Enclosing the natural occupation numbers of 7-aminocoumarin

7-Aminocoumarin, C₉H₇NO₂, has the SMILES Nc1ccc2ccc(=O)oc2c1, whose order numbers its heavy atoms. It is held planar, with these (y, z) in Å: N1 (1.40, −3.08), C2 (0.68, −1.92), C3 (−0.74, −1.95), C4 (−1.46, −0.78), C5 (−0.83, 0.48), C6 (−1.51, 1.74), C7 (−0.81, 2.91), C8 (0.64, 2.93), O9 (1.35, 3.91), O10 (1.27, 1.68), C11 (0.58, 0.50), C12 (1.33, −0.67), H on N1 (2.41, −3.07), H on N1 (0.94, −3.98). The other hydrogens lie on the outer bisectors, with C–H = 1.09 Å. Ĥ is the Coulomb Hamiltonian of 8 of its 14 valence π electrons (76 electrons in all are frozen) in 8 orbitals: π₄² π₅² π₆² π₇² of Hartree–Fock (RHF) in 6-31G, and the lowest 4 of the 5 virtual π combinations closest to the STO-3G space. Its rounded integrals define a finite-basis problem, not the continuum one. Energies are in mEh, with totals counted from E(RHF) = −548.848 Eh. The Fock levels are π₄ −483 (23% on C5), π₅ −398 (21% each on C6 and C7), π₆ −348 (35% on C12), π₇ −290 (23% on C5), π₈ 133 (27% on C6), π₉ 210 (33% on C11), π₁₀ 242 (18% on C8) and π₁₁ 350 (22% each on C7 and C8). Percentages are uncertified weights of orbitals on atoms and, below, of vectors in excitations i → a of the RHF determinant (only the largest are listed).

ψ is the lowest of 1764 ¹A′ states (in Cs), and n₁ ≥ … ≥ n₈ are the eigenvalues of its spin-summed one-electron density matrix. Given sharp floors L under its energy and β under the next level, bound them from the energies E and occupations of trial states φ: the normalized Møller–Plesset wavefunctions through a given order. Bounds are rounded outwards. Widths are taken from the printed bounds; other table entries, intermediate steps and diagnostics use unrounded values.

As an exception, sums of occupations come from their rounded bounds. The margin (±) from Weyl's inequality is rounded up.

The second ¹A′ level (78% π₇ → π₈), rounded down, is β = 195. A verified Cholesky factorization of Ĥ − β plus a rank-one term proves that only ψ lies below it (this step needs the whole matrix, and is not timed below). A converged Temple bound gives L ≈ −52.7742. By Eckart, the angle between φ and ψ has sin²θ ≤ (E − L)/(β − L). Half of any orbital's occupation is a probability, sin²α, and no measurement separates two states by more than their angle, so α moves by at most θ. By min–max this holds for each n_k.

Order 2 lies 2.0565 above L, so θ ≤ arcsin √(2.0565/247.774) ≈ 0.0913. Its n₅ = 0.0408 has α = 0.1434, so ψ's lies between 2 sin²(0.1434 − θ) and 2 sin²(0.1434 + θ), in [0.005, 0.109]. Its n₄ = 1.9616 has α = 1.4318, so ψ's lies between 2 sin²(1.4318 − θ) and 2 sin²(1.4318 + θ), in [1.895, 1.996]. Weyl's inequality with the trace distance gives only n₅ = 0.0408 ± 0.183, which does not even prove it positive. The last column divides by the uncertified true n₅ = 0.0600.
φ | dimension | ms to find φ | E − L | θ ≤ | true θ (uncertified) | n₄ of φ | of ψ | n₅ of φ | of ψ | width/n₅
RHF | 1 | <0.1 | 52.8 | 0.480 | 0.27 | 2 | [1.574, 2] | 0 | [0, 0.426] | 7.1
order 1 | 153 | 2 | 8.63 | 0.188 | 0.12 | 1.9781 | [1.833, 2] | 0.0232 | [0, 0.170] | 2.8
order 2 | 1195 | 4 | 2.06 | 0.0913 | 0.062 | 1.9616 | [1.895, 1.996] | 0.0408 | [0.005, 0.109] | 1.7
order 3 | 1747 | 5 | 0.531 | 0.0464 | 0.032 | 1.9525 | [1.920, 1.977] | 0.0505 | [0.025, 0.084] | 0.98
order 4 | 1764 | 6 | 0.140 | 0.0238 | 0.016 | 1.9478 | [1.931, 1.962] | 0.0553 | [0.040, 0.072] | 0.53
order 6 | 1764 | 8 | 0.00942 | 0.00617 | 0.0041 | 1.9442 | [1.9400, 1.9483] | 0.0589 | [0.0548, 0.0632] | 0.14
order 8 | 1764 | 10 | 0.000568 | 0.00152 | 0.00094 | 1.9434 | [1.9423, 1.9444] | 0.0598 | [0.0587, 0.0608] | 0.035

With order 8's θ ≤ 0.00152:
occupation | φ's natural orbital | in φ | α | in ψ
n₁ | 63% π₄ | 1.9930 | 1.5117 | [1.99265, 1.99337]
n₂ | 41% π₅ | 1.9641 | 1.4365 | [1.9633, 1.9650]
n₃ | 84% π₆ | 1.9543 | 1.4191 | [1.9533, 1.9553]
n₄ | 58% π₇ | 1.9434 | 1.4017 | [1.9423, 1.9444]
n₅ | 85% π₈ | 0.0598 | 0.1737 | [0.0587, 0.0608]
n₆ | 77% π₉ | 0.0453 | 0.1511 | [0.0444, 0.0463]
n₇ | 52% π₁₀ | 0.0328 | 0.1284 | [0.0320, 0.0336]
n₈ | 61% π₁₁ | 0.0073 | 0.0605 | [0.00695, 0.00769]

The weak occupations, from n₅ on, add up to [0.1420, 0.1484], while 8 less the others gives [0.1419, 0.1485]. Between 0.02 and 1.98, a common rule for choosing active orbitals, lie n₂ to n₇, and provably no others. Lowering L by 0.1 would widen n₅ to [0.046, 0.075], by 1 to [0.024, 0.111] and by 10 to [0, 0.265].